Relaxation of a shock in a biased exclusion process with up to 3 particles a site

A particle hops from a site with a to a neighbour with b at rate u(a)v(b) times 16/17 to the right and 1/17 to the left, where u(1…3) = 1, 1, 2 and v(0…2) = 3, 1, 1. Detailed balance makes minus the generator similar to a symmetric H = Σhᵢ on the infinite chain. Bound Δ, the infimum of its positive spectrum over finite changes to the empty chain, the full chain and the kink that is empty on the left and full on the right.

All bounds are rounded outwards (lower ones down, upper ones up). The percentage width comes from the printed bounds, as does the percentage after “at least”, which is rounded down.

By occupations, minus the generator has these nonzero blocks on one bond:
01 10: [[3,−3], [−48,48]]/17, eigenvalues 0, 3
02 11 20: [[3,−3,0], [−16,17,−1], [0,−48,48]]/17, characteristic polynomial x(289x² − 1156x + 915), eigenvalues 0, (34 − √241)/17, (34 + √241)/17
03 12 21 30: [[6,−6,0,0], [−16,17,−1,0], [0,−16,17,−1], [0,0,−96,96]]/17, characteristic polynomial x(289x³ − 2312x² + 4125x − 2022), eigenvalues 0, 0.861, 1.42, 5.72
13 22 31: [[2,−2,0], [−16,17,−1], [0,−32,32]]/17, eigenvalues 0, 1, 2
23 32: [[2,−2], [−32,32]]/17, eigenvalues 0, 2
The largest eigenvalue of any block is at most 29/5. The slowest blocks on two bonds are
002 011 020 101 110 200: [[3,−3,0,0,0,0], [−16,20,−1,−3,0,0], [0,−48,51,0,−3,0], [0,−48,0,51,−3,0], [0,0,−16,−48,65,−1], [0,0,0,0,−48,48]]/17, characteristic polynomial x(x − 1)(x − 3)²(289x² − 2023x + 3276), eigenvalues 0, 1, 2.54, 3 (×2), 4.46
3 particles: eigenvalues 0, 0.824, 1.37, 1.83, 2.70, …
4 particles: eigenvalues 0, 0.960, 1.45, 1.76, 1.90, …
5 particles: eigenvalues 0, 1.04, 1.38, 1.68, 1.82, …
6 particles: eigenvalues 0, 0.821, 1.32, 1.54, 2.01, …
133 223 232 313 322 331: [[2,−2,0,0,0,0], [−16,19,−2,−1,0,0], [0,−32,34,0,−2,0], [0,−32,0,34,−2,0], [0,0,−32,−16,49,−1], [0,0,0,0,−32,32]]/17, characteristic polynomial x(x − 2)(289x² − 867x + 546)(289x² − 1445x + 1638), eigenvalues 0, (51 − √417)/34, (85 − √673)/34, 2, (51 + √417)/34, …

Upper bounds. A lone particle or hole has the band w(1 − (8/17)cos k), with w = 3 or 2, so Δ ≤ 18/17. A kink's sector has exactly one zero mode, so by min–max the second level of any truncation is at least Δ. The configurations …0033…, …001233…, …0010233…, …002133…, …0013233… give [[6,−6,0,0,0], [−16,22,−3,−1,−2], [0,−48,56,0,0], [0,−16,0,22,0], [0,−32,0,0,39]]/17, whose lowest level is about 0.0159 and whose second is at most 1.09. A droplet, a few particles in the empty chain or holes in the full one, has no zero mode, so its first level counts. It is taken up to translation, at k = 0. Keeping more and more configurations:
sector of | configurations kept | Δ ≤ | seconds, including any abandoned larger truncations
…0033… | 5, 22, 198 | 1.09, 0.795, 0.76433 | 0.8
…00133… | 7, 27, 232 | 1.05, 0.868, 0.842 | 0.7
…00233… | 7, 27, 232 | 1.11, 0.961, 0.932 | 0.7
…00200… | 3, 5, 9, 15, 31 | 2.38, 2.34, 2.34, 2.34, 2.34 | 0.05
…00300… | 6, 15, 45, 120, 496 | 3.09, 2.97, 2.96, 2.96, 2.96 | 1
…003100… | 10, 31, 122, 441 | 3.49, 3.33, 3.32, 3.32 | 1
…33133… | 3, 5, 9, 15, 31 | 1.58, 1.56, 1.56, 1.56, 1.56 | 0.04
…33033… | 6, 15, 45, 120, 496 | 2.25, 2.16, 2.15, 2.15, 2.15 | 0.9
…330233… | 10, 31, 122, 441 | 2.62, 2.50, 2.49, 2.49 | 1

Lower bounds. Let εₘ be the least nonzero level of m consecutive terms with open ends. Terms more than 1 apart commute, so their products are ≥ 0, and ‖h‖ ≤ 29/5. Squaring the block and adding its translates, as Knabe did, then gives Δ ≥ (mεₘ − 29/5)/(m − 1), which no length below makes positive. More flexibly, a semidefinite program makes Σᵢⱼhᵢhⱼ/(m − |i − j|) − γΣhᵢ/m + Y⊗1 − 1⊗Y ≥ 0 on the block, where Y acts on the excited states of m − 1 terms, within each class of strings that they connect. Over all translates Y cancels and only distant products are missing, so H² ≥ γH and Δ ≥ γ.
m | largest matrix | εₘ ≥ | particles in it | unknowns in Y | γ | seconds
2 | 12 | 0.8209 | 6 | 14 | 0.7610 | 0.06
3 | 44 | 0.7825 | 6 | 258 | 0.76374 | 0.2
4 | 155 | 0.7734 | 9 | 3918 | 0.76417 | 17
5 | 580 | 0.7675 | 9 | – | not run | 2

What mattered at m = 3. Each version of that inequality is limited by a worst block state (uncertified), whose products at distance 0, 1, … add up to about the best γ, in units of its energy. With Y = 0 it has 7, 83, 10% of its energy on successive terms, whereas Y forces equal shares.
version | % of its energy in the leading parts of h, by particles n on the bond | products by distance | γ
Y = 0 | n = 3: 72, n = 5: 8, n = 2: 8, n = 4: 6, the rest: 6 | 1.160, −0.528, 0.0003 | 0.632
no products beyond distance 1 | n = 3: 73, n = 2: 8, n = 5: 8, n = 4: 7, the rest: 4 | 1.097, −0.334 | 0.7628
full | n = 3: 73, n = 2: 8, n = 5: 8, n = 4: 7, the rest: 4 | 1.095, −0.332, 0.0004 | 0.76374

So 0.76417 ≤ Δ ≤ 0.76433, a width of 0.021% of the upper bound. The sector of …0033… therefore has a level at least 27% below the lone particle's and hole's bands.